Blume–Capel model on the cubic lattice of linked octahedra, with J₁, J₂, h and D

The infinite cubic lattice of linked octahedra consists of the integer points (x, y, z) with exactly two coordinates divisible by 3, with metric R² = x² + y² + z². Each site has a spin S = 0 or ±1, and H = Σ J SᵢSⱼ + Σ D Sᵢ² − Σ h Sᵢ, counting each pair once, with couplings labelled by symmetry class.

class | R² | example | pairs per site
1 | 1 | (1,0,0) to (2,0,0) | 1/2
2 | 2 | (1,0,0) to (0,1,0) | 2

Bound the ground-state energy per site, E₀, for (J₁, J₂, h, D) = (4, 3, 8, 2), (6, 1, 9, 2) and (3, 1, 3, 1).

With spatial averages M = ⟨S⟩, Q = ⟨S²⟩ and C = ⟨SᵢSⱼ⟩, the energy per site is E = (1/2)J₁C₁ + 2J₂C₂ − hM + DQ. An inequality that holds in every state of a small cluster can be averaged over all the cluster's symmetry images. That makes it a linear constraint on these moments in any configuration, periodic or not. Below, a, b, c, … are the values on a cluster's sites, in order, and brackets give the classes of their pairs. Each step adds a constraint that the last optimum violates, and minimizes E again. The steps were picked from a wider search, with the final certificate known.

For (4, 3, 8, 2), E = −8M + 2Q + 2C₁ + 6C₂. Term by term, E ≥ −16 at the moments (M, Q, C₁, C₂) = (1, 0, −1, −1).
On the site a (1,0,0), the integer N = a has ⟨N⟩ = M and ⟨N²⟩ = Q, so N(N−1) ≥ 0 gives L₁ = −M + Q ≥ 0. It was −1 at the last optimum; now linear programming gives E ≥ −14 at (1, 1, −1, −1).
On (1,0,0), (0,1,0) [in class 2], (a+b)(a+b−1) ≥ 0 gives L₂ = −M + Q + C₂ ≥ 0. It was −1; now E ≥ −8 at (1, 1, −1, 0).
On (1,0,0), (2,0,0) [in class 1], (a+b)(a+b−1) ≥ 0 gives L₃ = −M + Q + C₁ ≥ 0. It was −1; now E ≥ −6 at (1, 1, 0, 0).
On the sites of L₂, −a − b + ab ≥ −1 in all 3² states, so L₄ = 1 − 2M + C₂ ≥ 0. It was −1, but (0, 1, −1, −1) still reaches −6.
On the equilateral triangle a (1,0,0), b (0,1,0), c (0,0,1) [all pairs in class 2], (a+b+c)(a+b+c−1) ≥ 0 gives L₅ = −M + Q + 2C₂ ≥ 0. It was −1; now E ≥ −4 at (1/3, 1, −2/3, −1/3).
On the sites of L₃, −a − b + ab ≥ −1 in all 3² states, so L₆ = 1 − 2M + C₁ ≥ 0. It was −1/3; now E ≥ −10/3 at (1/3, 1, −1/3, −1/3).
The certificate is E + 10/3 = (2/3)L₄ + (8/3)L₅ + 2L₆ + (2/3)(1 − Q), in which no term is negative. From above, a search of periodic cells suggests S = −1 at (0,0,−1), (2,0,0), (0,0,1), (1,0,3); otherwise S = +1, with periods (3,3,0), (3,0,3), (0,3,3) (12-site cell). Per cell SᵢSⱼ sums to −2 over 6 and −8 over 24 pairs, which matches the optimum, so E₀ = −10/3.
Relative to the ordering energy (a uniformly random configuration’s energy minus this one’s), 4/3 + 10/3 = 14/3, the gap went 271%, 229%, 100%, 57%, 57%, 14%, 0, and dropping one constraint reopens it to 14% (L₄), 57% (L₅) or 14% (L₆). For general couplings the multipliers are (2h − 2J₁ − 2J₂)/3 on L₄, (J₁ + 4J₂ − h)/3 on L₅, J₁/2 on L₆ and (J₁ + 4J₂ − h − 3D)/3 on (1 − Q). Varying D alone, the proof holds for D ≤ 8/3.

For (6, 1, 9, 2), E = −9M + 2Q + 3C₁ + 2C₂. With L₁ to L₆, E ≥ −7/2 at (1/2, 1/2, 0, 0).
On the sites of L₅, (a+b+c−1)(a+b+c−2) ≥ 0 gives L₇ = 2 − 9M + 3Q + 6C₂ ≥ 0. It was −1; now E ≥ −19/6 at (1/2, 1/2, 0, 1/6).
The certificate is E + 19/6 = (1/2)L₁ + (1/2)L₃ + (5/2)L₆ + (1/3)L₇. Take S = +1 where x + y + 3z ≡ 0, 1, 5 mod 6; otherwise S = 0 (12-site cell). Per cell SᵢSⱼ sums to 0 over 6 and 4 over 24 pairs, which matches the optimum, so E₀ = −19/6.
Relative to the ordering energy, 4/3 + 19/6 = 9/2, the gap went 7.4%, 0, and dropping one constraint reopens it to 9.3% (L₁), 3.7% (L₃), 41% (L₆) or 7.4% (L₇). The simpler choice of S = +1 everywhere has moments (1, 1, 1, 1), so the certificate's nonzero terms are L₃ = 1 and L₇ = 2, and it lies (1/2)·1 + (1/3)·2 = 7/6 above the lower bound.

For (3, 1, 3, 1), E = −3M + Q + (3/2)C₁ + 2C₂. With L₁ to L₇, E ≥ −3/2 at (0, 1, −1, −1/2).
On the sites of L₅, ab + ac + bc ≥ −1 in all 3³ states, so L₈ = 1 + 3C₂ ≥ 0. It was −1/2; now E ≥ −4/3 at (1/6, 5/6, −2/3, −1/3).
The certificate is E + 4/3 = (1/2)L₃ + (1/2)L₅ + L₆ + (1/3)L₈. Take S = 0 at (−1,0,0), (1,0,0); S = −1 at (0,0,−1), (0,2,0), (0,0,1), (0,1,3); otherwise S = +1, with periods (3,3,0), (3,0,3), (0,3,3) (12-site cell). Per cell SᵢSⱼ sums to −4 over 6 and −8 over 24 pairs, which matches the optimum, so E₀ = −4/3.
Relative to the ordering energy, 2/3 + 4/3 = 2, the gap went 8.3%, 0, and dropping one constraint reopens it to 8.3% (L₃), 4.2% (L₅), 17% (L₆) or 8.3% (L₈). As Q = 5/6 + (1/2)L₃ + (1/2)L₅ − (1/2)L₆ − (1/3)L₈, any configuration within ε of E₀ has 5/6 − ε ≤ Q ≤ 5/6 + ε.

The searches whose results were kept took 0.2 s.